A particle in a wavy disc with the harmonic 5

A hard wall follows (ρ cos t, ρ sin t), with ρ = 1 + 0.1 cos 5t. Bound the lowest eigenvalue λ of the continuum −∇² inside.

Bounds, including those on the sums u and v, are rounded outwards (lower ones down, upper ones up). Percentages come from the printed bounds.

The area is 1.005π, so Faber–Krahn gives λ ≥ 5.754. In polar coordinates, these two sums solve −∇²ψ = k²ψ exactly, for k = 2.45 and 2.48:

u = J₀(2.45r) + 7.4 J₅(2.45r) cos 5θ − 18000 J₁₀(2.45r) cos 10θ + 5.5×10⁸ J₁₅(2.45r) cos 15θ
v = J₀(2.48r) + 7 J₅(2.48r) cos 5θ − 16000 J₁₀(2.48r) cos 10θ + 4.6×10⁸ J₁₅(2.48r) cos 15θ

Along the part of the wall that symmetry doesn't repeat, with each term rounded to three decimals and left out if that gives zero:

t | r | u on the wall | v on the wall
0° | 1.100 | −0.140 + 0.201 − 0.083 + 0.033 = 0.011 | −0.155 + 0.201 − 0.083 + 0.033 = −0.004
6° | 1.087 | −0.126 + 0.165 − 0.037 = 0.002 | −0.140 + 0.165 − 0.037 = −0.012
12° | 1.050 | −0.084 + 0.082 + 0.026 − 0.017 = 0.007 | −0.099 + 0.082 + 0.026 − 0.017 = −0.008
18° | 1.000 | −0.023 + 0.033 = 0.010 | −0.038 + 0.033 = −0.005
24° | 0.950 | 0.041 − 0.052 + 0.010 + 0.004 = 0.003 | 0.026 − 0.052 + 0.010 + 0.004 = −0.012
30° | 0.913 | 0.089 − 0.076 − 0.007 = 0.006 | 0.074 − 0.076 − 0.007 = −0.009
36° | 0.900 | 0.108 − 0.082 − 0.012 − 0.002 = 0.012 | 0.093 − 0.082 − 0.012 − 0.002 = −0.003

A fine grid with a bound on the second derivative proves u ≥ 0.0019 and v ≤ −0.0025 on the whole wall. As v(0) = 1, a nodal domain of v lies inside, so λ ≤ 2.48² = 6.1504. If u were negative somewhere inside, that nodal domain would have the level 2.45², and so by Faber–Krahn an area of at least 0.9634π. For r ≤ 0.25, |Jₘ(x)| ≤ (x/2)ᵐ/m! gives u ≥ J₀(0.6125) − 0.001 > 0. The remaining area 0.9425π is too small. So u is positive, and by Barta λ ≥ 2.45² = 6.0025. Linear programs for the coefficients, which must leave a margin for the gaps in the grid, give:

highest order | lower | upper | gap/upper | time
0 | 4.77 | 7.14 | 33% | 0.2 s
5 | 5.78 | 6.37 | 9.3% | 0.2 s
10 | 5.96 | 6.19 | 3.7% | 0.2 s
20 | 6.046 | 6.094 | 0.79% | 0.3 s
35 | 6.0653 | 6.0752 | 0.16% | 0.4 s

The best lower bound, 6.0653, beats Faber–Krahn by 5.4%.